Li₄H¹²⁺ as a twisted bow tie: a lower bound from the local energy, built term by term

An electron moves around these fixed nuclei, with positions (x, y, z) in bohr:
  1: charge 1 at (0, 0, 0)
  2: charge 3 at (0.56, 0, 1.22)
  3: charge 3 at (−0.56, 0, 1.22)
  4: charge 3 at (0, 0.56, −1.22)
  5: charge 3 at (0, −0.56, −1.22)
E is the ground-state energy. In atomic units, without the constant repulsion between the nuclei, H = −∇²/2 + V, where V is the sum over the nuclei of −(charge)/(distance from the nucleus). Write Δ for ∇².
A variational calculation with many Gaussians gives E ≈ −11.02 (computed). The task is to prove a lower bound without a basis set.

Terms that are alike share a coefficient, and are written as sums:
  Σ is over all the nuclei
  Σ_A is over nucleus 1
  Σ_B is over nuclei 2, 3, 4 and 5
  Σ_K is over the pairs (2, 3) and (4, 5), 1.1 apart
  Σ_L is over the pairs (1, 2), (1, 3), (1, 4) and (1, 5), 1.3 apart
  Σ_T is over the triples (1, 2, 3) and (1, 4, 5)
Inside a sum, a, b and d are the electron's distances from the first, second and third nucleus. So |∇a| = 1 and Δa = 2/a, and c = ∇a·∇b is the cosine of the angle between the directions to the two nuclei. Also r² = x² + y² + z².

The local energy of φ = exp(−S) is
  W = Hφ/φ = V + ΔS/2 − |∇S|²/2.
For any state ψ, integration by parts gives ⟨ψ|H − W|ψ⟩ = ∫|∇ψ − ψ∇φ/φ|²/2 ≥ 0, so E ≥ inf W (Barta's inequality). Here S must be finite inside the region. It may have cusps, but no kink across a surface, which would add a delta function to W. W is concave in the coefficients of S, so optimizing them is a convex problem with one constraint for each configuration, and only a few constraints are active. Adding a multiple of f to S changes W at the rate Δf/2 − ∇S·∇f. It can raise the best bound by at most its coefficient times the sum of these rates, weighted by the active constraints' Lagrange multipliers. Limits are for ε → 0⁺. Where W diverges, the constraint is that its leading coefficient is not negative, and the rates are those of that coefficient. The rates use the printed coefficients. Multipliers and optimized values are only computed. The multipliers add up to 1, apart from those where W diverges, and negligible ones are left out. “Proved” means that W ≥ the bound was verified for all configurations by interval arithmetic on boxes, with 1/r as a coordinate far away, and with each pole bounded through its coefficient. Proved bounds are rounded down, and the gaps and their percentages come from the bounds and E as printed.

Start with S = α Σ_A(a) + β Σ_B(a), a product of orbitals on all the nuclei. W's poles at the nuclei must not be negative, so α ≥ 1 and β ≥ 3. But far away all the ∇a are parallel, so |∇S|² tends to at least 169, and the best bound is only −169/2. S needs each cusp only near its own nucleus.

Each new term comes from a scan of simple ones, with additive constants sized from the variational calculation. Every candidate in turn is added, with all the coefficients roughly optimized, and one is picked by how close its bound comes to the computed E, with a penalty for a long formula. The other candidates shown are sampled afterwards, favouring those that gain, but leaving out any that beat it or nearly tie. Pairs of the candidates shown are tried too, though some may be skipped. A pair is kept only if it looks clearly better than those tried that include the term picked and have no tiny coefficient. The search also tries dropping a term that it added earlier. These tries are reported only when they are adopted.

Round 1. About 160 candidates are tried for a term γf, including these:
  f = ln(0.03 Σ_A(exp(−1.5a)) + Σ_B(exp(−1.5a))).
  f = x²y²/(0.5 + r²)³, Δf = 2x²/(0.5 + r²)³ + 2y²/(0.5 + r²)³ − 66x²y²/(0.5 + r²)⁴ + 48r²x²y²/(0.5 + r²)⁵.
  f = Σ_L(ln(0.5 + (a − b)²)), Δf = Σ_L(4(a − b)/(a(0.5 + (a − b)²)) − 4(a − b)/(b(0.5 + (a − b)²)) + 4(1 − c)/(0.5 + (a − b)²) + 8(a − b)²(c − 1)/(0.5 + (a − b)²)²).
  f = Σ_L(ab/(a + b)), Δf = Σ_L(2a/(b(a + b)) + 2b/(a(a + b)) + 2c/(a + b) − 2a(2 + c)/(a + b)² − 2b(2 + c)/(a + b)² + 4ab(1 + c)/(a + b)³).
With all the coefficients optimized again:
  f | best γ | bound
  ln(0.03 Σ_A(exp(−1.5a)) + Σ_B(exp(−1.5a))) | −2.8 | −11.4
  x²y²/(0.5 + r²)³ | no gain (meaning under about 1% of what is left to gain)
  Σ_L(ln(0.5 + (a − b)²)) | −0.79 | −18.3
  Σ_L(ab/(a + b)) | 2.8 | −14.3
Keep ln(0.03 Σ_A(exp(−1.5a)) + Σ_B(exp(−1.5a))), so that S = α Σ_A(a) + β Σ_B(a) + γ ln(0.03 Σ_A(exp(−1.5a)) + Σ_B(exp(−1.5a))).
With γ = −2.82, β = −0.35 and α = 0.8, E ≥ −11.42 is proved, which leaves a gap of 0.40 to the computed E.
At the optimum, the active constraints are:
  (1) (0.53, 0.29, 1.2), 0.29 from nucleus 2: multiplier 1
  (2) (ε, 0, 0), on nucleus 1: εW → α − 0.0798γ − 1 (to three digits), multiplier 0.12

Round 2. About 160 candidates are tried for a term δf, including these:
  f = Σ_K(ab/(a + b)), Δf = Σ_K(2a/(b(a + b)) + 2b/(a(a + b)) + 2c/(a + b) − 2a(2 + c)/(a + b)² − 2b(2 + c)/(a + b)² + 4ab(1 + c)/(a + b)³).
  f = ln(Σ(a)), for which, with m for the sum, ∇m = Σ((1)∇a), Δm = Σ(2/a) and Δf = Δm/m − |∇m|²/m².
  f = ln(0.2 Σ_A(exp(−2.5a)) + Σ_B(exp(−2.5a))).
  f = Σ_B(ln(2 + a)), Δf = Σ_B(2/(a(2 + a)) − 1/(2 + a)²).
  f = Σ_T(ln(a + b + d)).
  f = Σ_L(ln(0.2 + (a − b)²)), Δf = Σ_L(4(a − b)/(a(0.2 + (a − b)²)) − 4(a − b)/(b(0.2 + (a − b)²)) + 4(1 − c)/(0.2 + (a − b)²) + 8(a − b)²(c − 1)/(0.2 + (a − b)²)²).
  f = ln(0.5 + r²), Δf = 6/(0.5 + r²) − 4r²/(0.5 + r²)².
With all the coefficients optimized again:
  f | rates at (1), (2) | weighted sum | best δ | bound
  Σ_K(ab/(a + b)) | −0.18, 0 | −0.18 | −0.15 | −11.39
  ln(Σ(a)) | −0.12, 0.19 | −0.097 | −1.8 | −11.24
  ln(0.2 Σ_A(exp(−2.5a)) + Σ_B(exp(−2.5a))) | −0.39, −1.5 | −0.57 | −0.31 | −11.27
  Σ_B(ln(2 + a)) | −0.12, 0 | −0.12 | −0.94 | −11.31
  Σ_T(ln(a + b + d)) | −0.43, 0.74 | −0.34 | −0.40 | −11.31
  Σ_L(ln(0.2 + (a − b)²)) | 1.4, −5.4 | 0.75 | no gain
  ln(0.5 + r²) | −0.42, 0 | −0.42 | −0.44 | −11.31
Keep ln(Σ(a)), so that S = α Σ_A(a) + β Σ_B(a) + γ ln(0.03 Σ_A(exp(−1.5a)) + Σ_B(exp(−1.5a))) + δ ln(Σ(a)).
With δ = −1.76, γ = −2.85, β = −0.16 and α = 1.103, E ≥ −11.24 is proved, which leaves a gap of 0.22.
At the optimum, the active constraints are:
  (1) (0.493, 0.28, 1.196), 0.29 from nucleus 2: multiplier 0.961
  (2) (0.1/ε, 0.1/ε, 1/ε), far away: multiplier 0.03
  (3) (0, 0.06, 0), 0.060 from nucleus 1: multiplier 0.009

Round 3. About 150 candidates are tried for a term ηf, including these:
  f = ln(Σ(1/(0.2 + a)²)), for which, with m for the sum, ∇m = Σ((−2/(0.2 + a)³)∇a), Δm = Σ(6/(0.2 + a)⁴ − 4/(a(0.2 + a)³)) and Δf = Δm/m − |∇m|²/m².
  f = x²y²/(0.5 + r²)³.
  f = ln(Σ(exp(−2.5a))), for which, with m for the sum, ∇m = Σ((−2.5 exp(−2.5a))∇a), Δm = Σ((6.25 − 5/a) exp(−2.5a)) and Δf = Δm/m − |∇m|²/m².
  f = Σ_K((a − b)⁴), Δf = Σ_K(8(a − b)³/a − 8(a − b)³/b + 24(1 − c)(a − b)²).
  f = Σ_B(a²/(0.5 + a)), Δf = Σ_B(6/(0.5 + a) − 6a/(0.5 + a)² + 2a²/(0.5 + a)³).
Two more from the sample are left out, because their weighted sums of rates are unreliable.
With all the coefficients optimized again:
  f | rates at (1), (2), (3) | weighted sum | best η | bound
  ln(Σ(1/(0.2 + a)²)) | 2.8, 0, −92 | 1.9 | 0.0097 | −11.222
  x²y²/(0.5 + r²)³ | −0.014, 0, 0.028 | −0.013 | −0.37 | −11.233
  ln(Σ(exp(−2.5a))) | −0.50, 12, −33 | −0.42 | −0.086 | −11.218
  Σ_K((a − b)⁴) | 6.2, 0, 0.010 | 6.0 | 0.013 | −11.180
  Σ_B(a²/(0.5 + a)) | 1.1, −19, 2.8 | 0.51 | 0.10 | −11.207
Keep Σ_K((a − b)⁴), so that S = α Σ_A(a) + β Σ_B(a) + γ ln(0.03 Σ_A(exp(−1.5a)) + Σ_B(exp(−1.5a))) + δ ln(Σ(a)) + η Σ_K((a − b)⁴).
With η = 0.013, δ = −1.8, γ = −2.9, β = −0.2 and α = 1.17, E ≥ −11.187 is proved, which leaves a gap of 0.17.
At the optimum, the active constraints are:
  (1) (0.31, 0.49, −1.13), 0.33 from nucleus 4: multiplier 0.8
  (2) (0.74, 0, 1.21), 0.18 from nucleus 2: multiplier 0.17
  (3) (0.1/ε, 0.1/ε, 1/ε), far away: multiplier 0.03

Round 4. About 150 candidates are tried for a term ζf, including these:
  f = Σ_L((a − b)²), Δf = Σ_L(12 − 4a/b − 4b/a − 4c).
  f = x²y²/(0.2 + r²)², Δf = 2x²/(0.2 + r²)² + 2y²/(0.2 + r²)² − 44x²y²/(0.2 + r²)³ + 24r²x²y²/(0.2 + r²)⁴.
  f = Σ_L(1/(a² + b²)), Δf = Σ_L(−12/(a² + b²)² + 8a²/(a² + b²)³ + 8b²/(a² + b²)³ + 16abc/(a² + b²)³).
  f = ln(2 Σ_A(exp(−1.5a)) + Σ_B(exp(−1.5a))).
With all the coefficients optimized again:
  f | rates at (1), (2), (3) | weighted sum | best ζ | bound
  Σ_L((a − b)²) | 4.2, −2.7, 0 | 2.9 | 0.021 | −11.142
  x²y²/(0.2 + r²)² | −0.068, 0.11, 0 | −0.036 | no gain
  Σ_L(1/(a² + b²)) | 0.51, 2.7, 0 | 0.87 | 0.025 | −11.163
  ln(2 Σ_A(exp(−1.5a)) + Σ_B(exp(−1.5a))) | 0.23, −0.74, 7.1 | 0.27 | 0.17 | −11.148
Keep Σ_L((a − b)²), so that S = α Σ_A(a) + β Σ_B(a) + γ ln(0.03 Σ_A(exp(−1.5a)) + Σ_B(exp(−1.5a))) + δ ln(Σ(a)) + η Σ_K((a − b)⁴) + ζ Σ_L((a − b)²).
With ζ = 0.02, η = 0.0173, δ = −1.8, γ = −3.027, β = −0.286 and α = 1.318, E ≥ −11.146 is proved, which leaves a gap of 0.13.

So far, S = 1.318 Σ_A(a) − 0.286 Σ_B(a) − 3.027 ln(0.03 Σ_A(exp(−1.5a)) + Σ_B(exp(−1.5a))) − 1.8 ln(Σ(a)) + 0.0173 Σ_K((a − b)⁴) + 0.02 Σ_L((a − b)²)
gives E ≥ −11.146. The gap is 1.1% of the binding energy, −E.

The search went further. Those steps are left out, as each gained little or was not proved, but they did lead to a better bound. The best one proved is E ≥ −11.135, which leaves a gap of 0.12, and comes from
  S = 1.33 Σ_A(a) − 0.29 Σ_B(a) − 3.03 ln(0.03 Σ_A(exp(−1.5a)) + Σ_B(exp(−1.5a))) − 1.78 ln(Σ(a)) + 0.0174 Σ_K((a − b)⁴) + 0.02 Σ_L((a − b)²) + 0.012 Σ_L(1/(a² + b²)).